One electron on the bare nuclei of C₅H₃FO₂ (SMILES O=C(F)c1ccco1)

The 11 nuclei of C₅H₃FO₂ are fixed by this idealized Z-matrix, in bohr and degrees:
O1
C2 O1 2.3
F3 C2 2.55 O1 117
C4 C2 2.7 O1 126.5 F3 180
C5 C4 2.6 C2 131.5 O1 0
C6 C5 2.7 C4 106.5 C2 180
C7 C6 2.6 C5 106 C4 0
O8 C7 2.55 C6 110.5 C5 0
H9 C5 2.05 C4 125.5 C2 0
H10 C6 2.05 C5 127.5 C4 180
H11 C7 2.05 C6 134 C5 180
One nonrelativistic electron in ℝ³ has H = −½Δ − Σ Zᵢ/rᵢ in atomic units. We enclose the deepest levels of this ion, C₅H₃FO₂⁵⁷⁺.

Bounds are rounded outwards (lower ones down, upper ones up). Percentages come from the printed numbers.

Near a nucleus Z, the other 10 attract by Φ + U₁ + U₂ + …, where the multipole Uₗ has the angular mean square (Mₗrˡ)²/(2l+1), so M₁ is the field. Its 1s level should be near e = −Z²/2 − Φ. Distances are shown rounded, but all sums use them unrounded.
O1: Φ = 6/2.3 + 9/4.14 + 6/4.47 + 6/5.79 + 6/8.30 + 6/8.62 + 8/6.74 + 1/5.73 + 1/10.1 + 1/10.5 ≈ 10.138, so e ≈ −42.138. The fields, 1.1 from C2, 0.53 from F3, 0.30 from C4, 0.18 from C5 and 6 more, combine to M₁ = 2.27; M₂ = 0.641 and M₃ = 0.229.
C2: Φ = 8/2.3 + 9/2.55 + 6/2.7 + 6/4.83 + 6/6.92 + 6/6.70 + 8/4.57 + 1/5.59 + 1/8.86 + 1/8.41 ≈ 14.396, so e ≈ −32.396. The fields, 1.5 from O1, 1.4 from F3, 0.82 from C4, 0.38 from O8 and 6 more, combine to M₁ = 0.208; M₂ = 0.872 and M₃ = 0.490.
F3: Φ = 8/4.14 + 6/2.55 + 6/4.47 + 6/6.99 + 6/8.58 + 6/7.62 + 8/5.10 + 1/8.05 + 1/10.6 + 1/8.90 ≈ 9.874, so e ≈ −50.374. The fields, 0.92 from C2, 0.47 from O1, 0.31 from O8, 0.30 from C4 and 6 more, combine to M₁ = 2.01; M₂ = 0.487 and M₃ = 0.153.
C4: Φ = 8/4.47 + 6/2.7 + 9/4.47 + 6/2.6 + 6/4.25 + 6/4.16 + 8/2.60 + 1/4.14 + 1/6.24 + 1/6.04 ≈ 14.839, so e ≈ −32.839. The fields, 1.2 from O8, 0.89 from C5, 0.82 from C2, 0.45 from F3 and 6 more, combine to M₁ = 0.557; M₂ = 0.772 and M₃ = 0.312.
C5: Φ = 8/5.79 + 6/4.83 + 9/6.99 + 6/2.6 + 6/2.7 + 6/4.23 + 8/4.24 + 1/2.05 + 1/4.27 + 1/6.27 ≈ 12.626, so e ≈ −30.626. The fields, 0.89 from C4, 0.82 from C6, 0.44 from O8, 0.33 from C7 and 6 more, combine to M₁ = 1.79; M₂ = 0.545 and M₃ = 0.228.
C6: Φ = 8/8.30 + 6/6.92 + 9/8.58 + 6/4.25 + 6/2.7 + 6/2.6 + 8/4.23 + 1/4.28 + 1/2.05 + 1/4.29 ≈ 11.668, so e ≈ −29.668. The fields, 0.89 from C7, 0.82 from C5, 0.45 from O8, 0.33 from C4 and 6 more, combine to M₁ = 1.90; M₂ = 0.516 and M₃ = 0.224.
C7: Φ = 8/8.62 + 6/6.70 + 9/7.62 + 6/4.16 + 6/4.23 + 6/2.6 + 8/2.55 + 1/6.23 + 1/4.16 + 1/2.05 ≈ 12.200, so e ≈ −30.200. The fields, 1.2 from O8, 0.89 from C6, 0.35 from C4, 0.33 from C5 and 6 more, combine to M₁ = 2.04; M₂ = 0.600 and M₃ = 0.294.
O8: Φ = 8/6.74 + 6/4.57 + 9/5.10 + 6/2.60 + 6/4.24 + 6/4.23 + 6/2.55 + 1/6.21 + 1/6.20 + 1/3.90 ≈ 12.337, so e ≈ −44.337. The fields, 0.92 from C7, 0.89 from C4, 0.35 from F3, 0.34 from C6 and 6 more, combine to M₁ = 1.81; M₂ = 0.560 and M₃ = 0.220.

Cutting space into disjoint balls and their exterior, with Neumann conditions, lowers every level. For a nucleus alone in a ball of radius d, the slopes of hydrogen's regular s and p solutions at Zd give floors, in units of Z²: F (d = 1.1) has its first two levels above −0.501×81 and −0.142×81; O (d = 0.7) has its first two levels above −0.503×64 and −0.181×64; C (d = 0.8) has its first two levels above −0.509×36 and −0.193×36; H (d = 0.6) has no level under −2.557. In C2's ball the others attract by at most Σ Z/(distance − 0.8) ≈ 8/1.5 + 9/1.75 + 6/1.9 + 6/4.03 + 6/6.12 + 6/5.90 + 8/3.77 + 1/4.79 + 1/8.06 + 1/7.61, which rounds up to 19.8. The exterior's potential is harmonic, so it is lowest on some ball's surface. For each ball, here are that attraction, the floors under its first two levels, and the floor under the potential on its surface.
ball | others | first | second | surface
O1 | 12.5 | −44.7 | −24.1 | −24.0
C2, C4 | 19.8 | −38.2 | −26.8 | −27.3
F3 | 13.7 | −54.3 | −25.3 | −21.9
C5 | 16.4 | −34.8 | −23.4 | −23.9
C6 | 15.2 | −33.6 | −22.2 | −22.7
C7 | 16.1 | −34.5 | −23.1 | −23.6
O8 | 15.4 | −47.6 | −27.0 | −26.9
H9 (the worst H) | 14.3 | −16.9 | – | −16.0
So at most 8 levels lie under ρ = −27.3, set by C2's surface, and the ground energy is at least −54.3, against −1682 for the united atom.

With that count, Temple's lower bound lies about σ²/(−27.3 − e) under the energy of a trial function with variance σ². A plain 1s has σ² ≈ M₁²/Z² + 9M₂²/2Z⁴ + 45M₃²/Z⁶. The factor 1 + Σ Uₗ(1/(lZ²) + r/((l+1)Z)), over l ≤ L, cancels those multipoles and gains about 9M₁²/4Z⁴ + 15M₂²/2Z⁶ + 525M₃²/8Z⁸.
O1: σ² ≈ 2.27²/64 + 0.641²/910 + 0.229²/5825 ≈ 0.081, and with every remainder bounded it is at most 0.082, costing 0.082/14.8 = 0.0055. Polarizing gains 0.0028 + 1.2×10⁻⁵ + 2.1×10⁻⁷, and leaves σ² ≤ 0.00074, 7.9×10⁻⁵, 6.4×10⁻⁵ for L = 1, 2, 3.
C2: σ² ≈ 0.208²/36 + 0.872²/288 + 0.490²/1037 ≈ 0.0041, and with every remainder bounded it is at most 0.0043, costing 0.0043/5.10 = 0.00084. Polarizing gains 7.5×10⁻⁵ + 0.00012 + 9.4×10⁻⁶, and leaves σ² ≤ 0.0031, 0.00031, 3.2×10⁻⁵ for L = 1, 2, 3.
F3: σ² ≈ 2.01²/81 + 0.487²/1458 + 0.153²/11810 ≈ 0.050, and with every remainder bounded it is at most 0.051, costing 0.051/23.1 = 0.0022. Polarizing gains 0.0014 + 3.3×10⁻⁶ + 3.6×10⁻⁸, and leaves σ² ≤ 0.00024, 1.8×10⁻⁵, 1.5×10⁻⁵ for L = 1, 2, 3.
C4: σ² ≈ 0.557²/36 + 0.772²/288 + 0.312²/1037 ≈ 0.011, and with every remainder bounded it is at most 0.011, costing 0.011/5.54 = 0.0020. Polarizing gains 0.00054 + 9.6×10⁻⁵ + 3.8×10⁻⁶, and leaves σ² ≤ 0.0023, 0.00013, 1.9×10⁻⁵ for L = 1, 2, 3.
C5: σ² ≈ 1.79²/36 + 0.545²/288 + 0.228²/1037 ≈ 0.090, and with every remainder bounded it is at most 0.091, costing 0.091/3.33 = 0.027. Polarizing gains 0.0056 + 4.8×10⁻⁵ + 2.0×10⁻⁶, and leaves σ² ≤ 0.0018, 0.00034, 0.00028 for L = 1, 2, 3.
C6: σ² ≈ 1.90²/36 + 0.516²/288 + 0.224²/1037 ≈ 0.10, and with every remainder bounded it is at most 0.11, costing 0.11/2.37 = 0.046. Polarizing gains 0.0063 + 4.3×10⁻⁵ + 2.0×10⁻⁶, and leaves σ² ≤ 0.0018, 0.00039, 0.00033 for L = 1, 2, 3.
C7: σ² ≈ 2.04²/36 + 0.600²/288 + 0.294²/1037 ≈ 0.12, and with every remainder bounded it is at most 0.12, costing 0.12/2.90 = 0.041. Polarizing gains 0.0072 + 5.8×10⁻⁵ + 3.4×10⁻⁶, and leaves σ² ≤ 0.0024, 0.00057, 0.00046 for L = 1, 2, 3.
O8: σ² ≈ 1.81²/64 + 0.560²/910 + 0.220²/5825 ≈ 0.052, and with every remainder bounded it is at most 0.052, costing 0.052/17.0 = 0.0031. Polarizing gains 0.0018 + 9.0×10⁻⁶ + 1.9×10⁻⁷, and leaves σ² ≤ 0.00041, 3.6×10⁻⁵, 2.5×10⁻⁵ for L = 1, 2, 3.

Lehmann's method treats the 8 functions together: if (H−λ)(H−ρ) is negative on the span of m of them, m levels lie between λ and ρ. Terms between sites are bounded by Cauchy–Schwarz. This and Ritz's upper bounds take 1.1 s of interval arithmetic. The table has each level's enclosure without polarization, its widths before rounding as L grows, and the best enclosure.
level | near | L=0 | widths at L=1, 2, 3 | best | width/Φ
1 | F3 | [−50.3767, −50.3744] | 1×10⁻⁵, 7×10⁻⁷, 5×10⁻⁷ | [−50.3758229, −50.3758222] | 7×10⁻⁶%
2 | O8 | [−44.3405, −44.3373] | 2×10⁻⁵, 2×10⁻⁶, 1×10⁻⁶ | [−44.339210, −44.339208] | 2×10⁻⁵%
3 | O1 | [−42.1434, −42.1378] | 5×10⁻⁵, 5×10⁻⁶, 4×10⁻⁶ | [−42.140692, −42.140687] | 5×10⁻⁵%
4 | C4 | [−32.8406, −32.8385] | 0.0004, 2×10⁻⁵, 5×10⁻⁶ | [−32.839182, −32.839176] | 4×10⁻⁵%
5 | C2 | [−32.39717, −32.39632] | 0.0006, 6×10⁻⁵, 9×10⁻⁶ | [−32.396536, −32.396526] | 7×10⁻⁵%
6 | C5 | [−30.653, −30.625] | 0.0005, 9×10⁻⁵, 7×10⁻⁵ | [−30.63141, −30.63132] | 0.0007%
7 | C7 | [−30.241, −30.199] | 0.0008, 0.0002, 0.0001 | [−30.2072, −30.2069] | 0.002%
8 | C6 | [−29.711, −29.667] | 0.0007, 0.0001, 0.0001 | [−29.6740, −29.6738] | 0.002%

The O levels spread over at least 2.19, from O8 up to O1. The C levels spread over at least 3.16, from C4 up to C6. To more digits C7's e is in [−30.1996922, −30.1996921], so level 7 lies between 0.00720 and 0.00751 below it. The balls' −54.3 was 7.8% too low.